Building a superpotential for the Cornell potential for strangeonium, one function at a time

In the continuum in three dimensions, H = −2∇² + V(r), in GeV and GeV⁻¹, for two quarks of mass 0.5, with V(r) = −0.25/r + 0.2r. Bound the lowest level E with ℓ = 0 and with ℓ = 1 by factorizing H. Errors are relative to the kinetic energy.

Bounds are rounded outwards (lower ones down, upper ones up). Errors come from the printed numbers, unless stated otherwise.

For ℓ = 0 and any φ(r), let A = d/dr − 1/r + φ. On reduced radial functions H = 2A†A + L, where L = V + 2(φ′ + 2φ/r − φ²), so E ≥ inf L (Barta), as A†A ≥ 0. If the solution of Au = 0 has a finite norm and energy, it gives the upper bound ⟨L⟩. Maximizing inf L is a convex problem. Of 32 candidate terms, each step adds the one that does best and can be rounded and proved in interval arithmetic, with near ties going to the shorter formula. A few of the others, picked by rank, are compared with it, using unrounded and uncertified optima. The tables give each step's bounds, L at a few radii, and the time to round and prove the lower bound. Errors are measured from the middle of the node count's interval.

1. Alone, √(1 + r) leaves an error of 22%. Using a constant instead would make it 2.4 times as large, and using 1/(10 + r) instead would make it 3.1 times as large. With φ = 0.2√(1 + r), L = −0.25/r − 0.08 + 0.12r + 0.8√(1 + r)/r + 0.2/√(1 + r) ≥ 0.825, tightest at r ≈ 2.6. Here u = r exp(−2(1 + r)^(3/2)/15).
2. Adding e^(−0.1r) removes 96% of the error. That gain would be 95% as large with 1/(10 + r), 79% with r e^(−0.1r) and under 1% with 1/r. With φ = 0.287√(1 + r) − 0.2245e^(−0.1r), L = −0.25/r − 0.164738 + 0.035262r + 1.148√(1 + r)/r + 0.257726√(1 + r)e^(−0.1r) − 0.898e^(−0.1r)/r + 0.0449e^(−0.1r) + 0.287/√(1 + r) − 0.1008005e^(−0.2r) ≥ 0.9043, tightest at r ≈ 3.5. Here u = r exp(−287(1 + r)^(3/2)/1500 − 2.245e^(−0.1r)).
3. Adding r e^(−r) removes 86% of the error. That gain would be 97% as large with r/(1 + r²), 76% with r e^(−0.25r²) and 58% with √(2 + r). With φ = 0.2864√(1 + r) − 0.2239e^(−0.1r) − 0.0115r e^(−r), φ′ = 0.1432/√(1 + r) + 0.02239e^(−0.1r) + 0.0115(r − 1)e^(−r) and L ≥ 0.9071, tightest at r ≈ 3.6.
4. Adding √r removes 95% of the error. That gain would be 99.7% as large with 1/√r. With φ = 0.2948√(1 + r) − 0.23087e^(−0.1r) − 0.00738r e^(−r) − 0.007035√r, φ′ = 0.1474/√(1 + r) + 0.023087e^(−0.1r) + 0.00738(r − 1)e^(−r) − 0.0035175/√r and L ≥ 0.907548, tightest at r ≈ 1.5, 3.4 and 5.3.

A validated node count gives 0.907573652 < E < 0.907573653, with a kinetic energy near 0.371.
step | lower | error | upper | error | L(0.5) | L(1.7) | L(3) | L(4.7) | L(8) | time
1 | 0.825 | 22% | 0.9154 | 2.1% | 1.603 | 0.872 | 0.830 | 0.921 | 1.215 | 10 ms
2 | 0.9043 | 0.88% | 0.907589 | 0.0041% | 0.9426 | 0.9102 | 0.9046 | 0.9050 | 0.9091 | 30 ms
3 | 0.9071 | 0.13% | 0.90757427 | 0.00017% | 0.90779 | 0.90768 | 0.90722 | 0.90751 | 0.91283 | 80 ms
4 | 0.907548 | 0.0069% | 0.907573665 | 3.4×10⁻⁶% | 0.908019 | 0.907552 | 0.907551 | 0.907552 | 0.908216 | 0.1 s

Refitting without one term multiplies the final unrounded error by 850 (√(1 + r)), 660 (e^(−0.1r)), 43 (r e^(−r)) and 19 (√r). At step 4 the dual optimum (uncertified), the lowest-energy distribution that these terms can't rule out, puts probabilities 0.003, 0.344, 0.406 and 0.247 at r ≈ 0.175, 1.54, 3.33 and 5.32. Its ⟨r⟩ ≈ 3.20 and ⟨V⟩ ≈ 0.537 compare with the true 3.20 and 0.536.

For ℓ = 1, L = V + 2(φ′ + 4φ/r − φ²).

1. Alone, √(1 + r) leaves an error of 14%. Using a constant instead would make it 2.4 times as large, and using 1/(20 + r) instead would make it 3.0 times as large. With φ = 0.2√(1 + r), L = −0.25/r − 0.08 + 0.12r + 1.6√(1 + r)/r + 0.2/√(1 + r) ≥ 1.32, tightest at r ≈ 4.1. Here u = r² exp(−2(1 + r)^(3/2)/15).
2. Adding r/(400 + r²) removes 95% of the error. That gain would be 99.9% as large with r e^(−0.0025r²). With φ = 0.085√(1 + r) + 26.22r/(400 + r²), L = −0.25/r − 0.01445 + 0.18555r + 0.68√(1 + r)/r + 0.085/√(1 + r) − 8.9148r√(1 + r)/(400 + r²) + 262.2/(400 + r²) − 1479.8568r²/(400 + r²)² ≥ 1.3845, tightest at r ≈ 3.4 and 7.1. Here u = r² (400 + r²)^(−13.11) exp(−17(1 + r)^(3/2)/300).
3. Adding 1/(20 + r) removes 79% of the error. That gain would be 97% as large with a constant. With φ = 0.242√(1 + r) + 7.75r/(400 + r²) − 4.215/(20 + r), φ′ = 0.121/√(1 + r) − 7.75(20 + r)(r − 20)/(400 + r²)² + 4.215/(20 + r)² and L ≥ 1.38742, tightest at r ≈ 3.5 and 7.1.

A validated node count gives 1.38817915 < E < 1.38817916, with a kinetic energy near 0.503.
step | lower | error | upper | error | L(1) | L(3) | L(4.6) | L(6.4) | L(10) | time
1 | 1.32 | 14% | 1.3956 | 1.5% | 2.194 | 1.363 | 1.325 | 1.403 | 1.686 | 9 ms
2 | 1.3845 | 0.73% | 1.388236 | 0.011% | 1.5561 | 1.3854 | 1.3861 | 1.3852 | 1.4083 | 40 ms
3 | 1.38742 | 0.15% | 1.3881812 | 0.00041% | 1.4138 | 1.38766 | 1.38778 | 1.38756 | 1.39425 | 70 ms

At step 2 the dual optimum (uncertified), the lowest-energy distribution that these terms can't rule out, puts probabilities 0.654 and 0.346 at r ≈ 3.38 and 7.19. Its ⟨r⟩ ≈ 4.70 and ⟨V⟩ ≈ 0.879 compare with the true 4.73 and 0.885.

These factorizations alone put the excitation energy between 0.47984 and 0.48064.